Temple and Schur bounds for Ni₅ as a 5-site fragment of the triangular lattice

All 5 sites are Ni²⁺ (s = 1). H = Σ J Sᵢ·Sⱼ over 6 bonds (model values, cm⁻¹):
J = 20 on 1–2, 3–5, 4–5
J = −8 on 2–3, 2–4, 3–4
Bound E(S), the lowest energy of total spin S, and find the ground state's spin.

Bounds are rounded outwards (lower ones down, upper ones up), and the terms of Schur's sum are rounded up. Errors and differences come from the printed numbers.

With S(…) summing spins, H is H₀ = 20 S₁·S₂ − 8 S₃·S₄ + 20 S(3,4)·S₅ plus V = −8 S₂·S₃ − 8 S₂·S₄. If S(1,2), S(3,4) and S(3,4,5) have spins a, b and c, H₀ has Kambe's levels ε = 10 a(a+1) − 14 b(b+1) + 10 c(c+1) − 44. Piece by piece,
  −8 S₂·S₃ ≥ −8×1×1 = −8
  −8 S₂·S₄ ≥ −8×1×1 = −8
So V ≥ −8 − 8 = −16.

By Weyl, a sector's nth level is at least its nth ε − 16; ρ is this bound for n = 2. Its first Kambe state has ⟨H⟩ = η ≥ E, where each bond of V adds J × projection factors × the dot product of the groups it joins. V's squared elements w to other states follow from 6j symbols, and only nonzero ones are listed. Temple gives E ≥ η − Σw/(ρ − η) if η < ρ. The Schur complement gives E ≥ L if L < ρ and Σ w/(ε − 16 − L) ≤ η − L.

S = 1, 15 multiplets: (a, b, c) = (0, 2, 1) at ε = −108, (1, 2, 1) at −88, (0, 1, 1) at −52, (1, 1, 0) at −52, …
  η = −108 + 0 + 0 = −108, and ρ = −104.
  To (1, 2, 1) at −88: w = (−8 − 8)²×3/4 = 192
  To (1, 2, 2) at −48: w = (−8 − 8)²×1/4 = 64
  Temple: E ≥ −108 − 256/4 ≥ −172.00, worse than Weyl's −124.
  Schur: L = −120.66 works, as 192/16.66 + 64/56.66 ≤ 11.525 + 1.13 = 12.655 ≤ 12.66.

S = 2, 15 multiplets: (a, b, c) = (1, 2, 1) at ε = −88, (0, 2, 2) at −68, (1, 2, 2) at −48, (2, 2, 1) at −48, …
  η = −88 − 8×(1/2)×(3/4) − 8×(1/2)×(3/4) = −94, and ρ = −84.
  To (0, 2, 2) at −68: w = (−8 − 8)²×3/20 = 38.4
  To (1, 2, 2) at −48: w = (−8 − 8)²×27/320 = 21.6
  To (2, 2, 1) at −48: w = (−8 − 8)²×27/64 = 108
  To (2, 2, 2) at −8: w = (−8 − 8)²×21/320 = 16.8
  Temple: E ≥ −94 − 184.8/10 ≥ −112.48, worse than Weyl's −104.
  Schur: L = −100.18 works, as 38.4/16.18 + 21.6/36.18 + 108/36.18 + 16.8/76.18 ≤ 2.374 + 0.598 + 2.986 + 0.221 = 6.179 ≤ 6.18.

S = 0, 6 multiplets: (a, b, c) = (1, 2, 1) at ε = −88, (0, 1, 0) at −72, (1, 1, 1) at −32, (2, 2, 2) at −8, …
  η = −88 − 8×(1/2)×(3/4)×(−2) − 8×(1/2)×(3/4)×(−2) = −76, and ρ = −88.
  To (2, 2, 2) at −8: w = (−8 − 8)²×3/16 = 48
  Temple fails, as η ≥ ρ.
  Schur: L = −88.01 works, as 48/64.01 ≤ 0.75 ≤ 12.01. Only L < ρ stops L from rising, although V doesn't couple the first state to the second.

Diagonalization certifies −115.1787 ≤ E(1) ≤ −115.1786. Errors from that upper end, relative to η − E ≈ −108 + 115.1786 = 7.1786, with Schur and Ritz keeping the lowest Kambe states exactly:
  Weyl: ≥ −124 (123%)
  Temple: ≥ −172.00 (792%)
  1 state: ≥ −120.66 (76%), ≤ −108 (100%)
  2 to 4 states: ≥ −115.73 (7.7%), ≤ −113.99 (17%)
  6 states: ≥ −115.210 (0.44%), ≤ −115.091 (1.2%)
  9 states: ≥ −115.1793 (<0.01%), ≤ −115.1759 (0.038%)
Second-order perturbation theory, −108 − 192/20 − 64/60 ≈ −118.67, is too low by 49% of η − E.

For other spins Weyl gives E(3) ≥ −64 from (1, 2, 2), E(4) ≥ −24 from (2, 2, 2), E(5) ≥ 36 from (2, 2, 3). So S = 1 is lowest, by between −100.18 + 115.1786 = 14.9986 and −94 + 115.1787 = 21.1787 cm⁻¹.